The best order of 5 unequal parallel dipoles in a linear harmonic trap

5 classical particles move on the x axis: 3 of kind A (moment q = 1, trap energy x²), 1 of kind B (moment q = 4, trap energy 0.5x²) and 1 of kind C (moment q = 4, trap energy x²). A pair at distance r adds qq′/r³. Find the order in the ground state, and enclose its energy E₀.

Bounds, including the cost of other orders, are rounded outwards (lower ones down, upper ones up), and the closest rival's energy down and its slack up. Percentages come from the printed bounds.

Clusters first. Write each trap energy as kx²/2. The k total 9, so Lagrange's identity bounds the trap energy below by Σ_pairs kk′r²/18, and each pair can be minimized alone.
pair | number | energy | best r | minimum
AA | 3 | (2/9)r² + 1/r³ | 1.465 | 0.7950
AB | 3 | (1/9)r² + 4/r³ | 2.221 | 0.9132
AC | 3 | (2/9)r² + 4/r³ | 1.933 | 1.3841
BC | 1 | (1/9)r² + 16/r³ | 2.93 | 1.5900
So E₀ ≥ 10.86. The sum of a triple's three such pair energies has the minimum (certified as below) AAA 3.149 (×1), AAB 3.072 (×3), AAC 4.366 (×3), BAC 4.220 (×3). Each pair lies in 3 triples, and dividing the total by 3 gives E₀ ≥ 12.70. The 5 clusters of 4, divided by 3, give 14.43.

In a fixed order each pair energy is convex in x′ − x, so it lies above its tangent at trial positions, a constant force 3qq′/r⁴. The particles then decouple. With G the net force on one from the others, minimizing kx²/2 − Gx gives E ≥ E_trial − Σ (kx − G)²/(2k) for that whole order. Take BAAAC at −2.69, −1.15, −0.23, 0.68, 2.05. For each later particle, a row gives the distance, the pair energy and the force on that particle.
B₁ | 1.54, 1.0952, 2.134 | 2.46, 0.2687, 0.328 | 3.37, 0.1045, 0.093 | 4.74, 0.1502, 0.095
A₂ | 0.92, 1.2842, 4.188 | 1.83, 0.1632, 0.267 | 3.2, 0.1221, 0.114
A₃ | 0.91, 1.327, 4.375 | 2.28, 0.3375, 0.444
A₄ | 1.37, 1.5556, 3.406
particle | G | kx | slack
B₁ | −2.65 | −2.69 | 0.00080
A₂ | −2.435 | −2.3 | 0.0046
A₃ | −0.303 | −0.46 | 0.0062
A₄ | 1.329 | 1.36 | 0.00024
C₅ | 4.059 | 4.1 | 0.00042
The rows' pair energies sum to 1.6186 + 1.5695 + 1.6645 + 1.5556, and the trap adds 9.6584. The minimum for BAAAC is therefore in [16.054, 16.067].

trial for BAAAC | lower | upper | gap/E₀
equal spacing 1.2 from −2.7, matched to the equilibrium | −12 | 18 | 187%
equilibrium rounded to 0.1 | 14.8 | 16.2 | 8.7%
equilibrium rounded to 0.01 | 16.054 | 16.067 | 0.081%
equilibrium rounded to 0.001 | 16.066023 | 16.066039 | 0.00010%
Measured from the final upper bound, the cluster bounds leave 32%, 21% and 10%.

The closest rival, AAACB, taken at −1.9, −0.9, 0, 1.2, 3.2, has the unbalanced forces 0.422, −0.432, −1.099, 1.134, −0.025, so it can't go below its energy less its slack, 18.588 − 0.715 = 17.873. Certifying all 10 orders (up to reflection) at their equilibria, in interval arithmetic, took under 0.01 s.
rank | order | spacings | E, at least
1 | BAAAC | 1.53, 0.93, 0.91, 1.37 | 16.066037
2 | AAACB | 0.97, 0.90, 1.26, 1.99 | 18.55
3 | ACAAB | 1.30, 1.23, 0.92, 1.53 | 18.66
4 | AACAB | 0.96, 1.22, 1.25, 1.54 | 19.35
5 | ABAAC | 1.25, 1.23, 0.89, 1.35 | 21.24
6 | AAABC | 0.95, 0.88, 1.21, 1.74 | 22.33
7 | AABAC | 0.94, 1.18, 1.20, 1.35 | 22.96
8 | ABACA | 1.24, 1.24, 1.22, 1.27 | 24.24
9 | AACBA | 0.94, 1.18, 1.64, 1.22 | 25.71
10 | AABCA | 0.93, 1.16, 1.60, 1.25 | 26.74
The first equilibrium's energy is at most 16.066038. So 16.066037 ≤ E₀ ≤ 16.066038, and the ground state is BAAAC. Any inequivalent order costs at least 2.4 more, about 15% of E₀.